The bottom of a frustrated band on an infinite zigzag ladder

The operator cᵢ† puts a particle on site i. H is the sum of h over all shifts of the site numbers by multiples of 2. Enclose the lowest one-particle energy E₀ for
  (a) h = (c₁†c₂ − 2c₁†c₃ − c₂†c₃ + c₂†c₄ + h.c.) + 2c₁†c₁
  (b) h = (−2c₁†c₂ − 2c₁†c₃ + c₂†c₃ + c₂†c₄ + h.c.) − c₂†c₂
  (c) h = (−c₁†c₂ − c₁†c₃ + c₂†c₃ + c₂†c₄ + h.c.) − c₂†c₂
  (d) h = (−c₁†c₂ − c₁†c₃ − c₂†c₃ + 2c₂†c₄ + h.c.) − c₁†c₁ + c₂†c₂

Bounds are rounded outwards (lower ones down, upper ones up). Percentages come from the rounded numbers as printed.

(a) For amplitudes that gain a phase z = exp(ik) per cell, H becomes
  [2 − 2z − 2z⁻¹, 1 − z⁻¹]
  [1 − z, z + z⁻¹]
Making every hopping negative can only lower E₀, as replacing ψ by |ψ| shows. The least ratio Hψ/ψ of any positive ψ is then a lower bound (Barta). With all hoppings negative and z = 1, (1, 1) goes to (−4, −4), so E₀ ≥ −4.

With the true signs, and x = cos k in [−1, 1], the leading minors of H + 2.5 are
  −4x + 4.5 ≥ 0.5, least at x = 1
  −8x² + x + 9.25 ≥ 0.25, least at x = −1
The last is never negative and the others are positive, so by Sylvester's criterion E₀ ≥ −2.5. But det(H + 2.4) = −8x² + 1.2x + 8.56 is −0.64 at x = −1, so a level lies below −2.4.

Hence −2.5 ≤ E₀ ≤ −2.4, a gap of 2.9% of the upper bound's depth below the spectrum's mean (at 1). Numerically (uncertified) E₀ ≈ −2.4721, so the upper bound has 72% of the slack.

(b) Now H(z) is
  [−2z − 2z⁻¹, −2 + z⁻¹]
  [−2 + z, −1 + z + z⁻¹]
With all hoppings negative and z = 1, (7, 6) goes to (−46, −39), so E₀ ≥ −46/7 ≥ −6.58.

With the true signs, the leading minors of H + 4.2 are
  −4x + 4.2 ≥ 0.2, least at x = 1
  −8x² − 0.4x + 8.44 ≥ 0.04, least at x = 1
So E₀ ≥ −4.2. But det(H + 4.1) = −8x² − 0.2x + 7.71 is −0.49 at x = 1, so a level lies below −4.1.

Hence −4.2 ≤ E₀ ≤ −4.1, a gap of 2.8% of the upper bound's depth below the spectrum's mean (at −1/2). Numerically E₀ ≈ −4.1926, so the upper bound has 93% of the slack.

(c) Now H(z) is
  [−z − z⁻¹, −1 + z⁻¹]
  [−1 + z, −1 + z + z⁻¹]
With all hoppings negative and z = 1, (7, 9) goes to (−32, −41), so E₀ ≥ −32/7 ≥ −4.58.

With the true signs, the leading minors of H + 3.8 are
  −2x + 3.8 ≥ 1.8, least at x = 1
  −4x² + 4x + 8.64 ≥ 0.64, least at x = −1
So E₀ ≥ −3.8. But det(H + 3.7) = −4x² + 4x + 7.99 is −0.01 at x = −1, so a level lies below −3.7.

Hence −3.8 ≤ E₀ ≤ −3.7, a gap of 3.1% of the upper bound's depth below the spectrum's mean (at −1/2). Numerically E₀ ≈ −3.7016, so the lower bound has 98% of the slack.

(d) Now H(z) is
  [−1 − z − z⁻¹, −1 − z⁻¹]
  [−1 − z, 1 + 2z + 2z⁻¹]
With all hoppings negative and z = 1, (1, 1) goes to (−5, −5), so E₀ ≥ −5.

With the true signs, the leading minors of H + 3.5 are
  −2x + 2.5 ≥ 0.5, least at x = 1
  −8x² − x + 9.25 ≥ 0.25, least at x = 1
So E₀ ≥ −3.5. But det(H + 3.4) = −8x² − 1.2x + 8.56 is −0.64 at x = 1, so a level lies below −3.4.

Hence −3.5 ≤ E₀ ≤ −3.4, a gap of 2.9% of the upper bound's depth below the spectrum's mean (at 0). Numerically E₀ ≈ −3.4721, so the upper bound has 72% of the slack.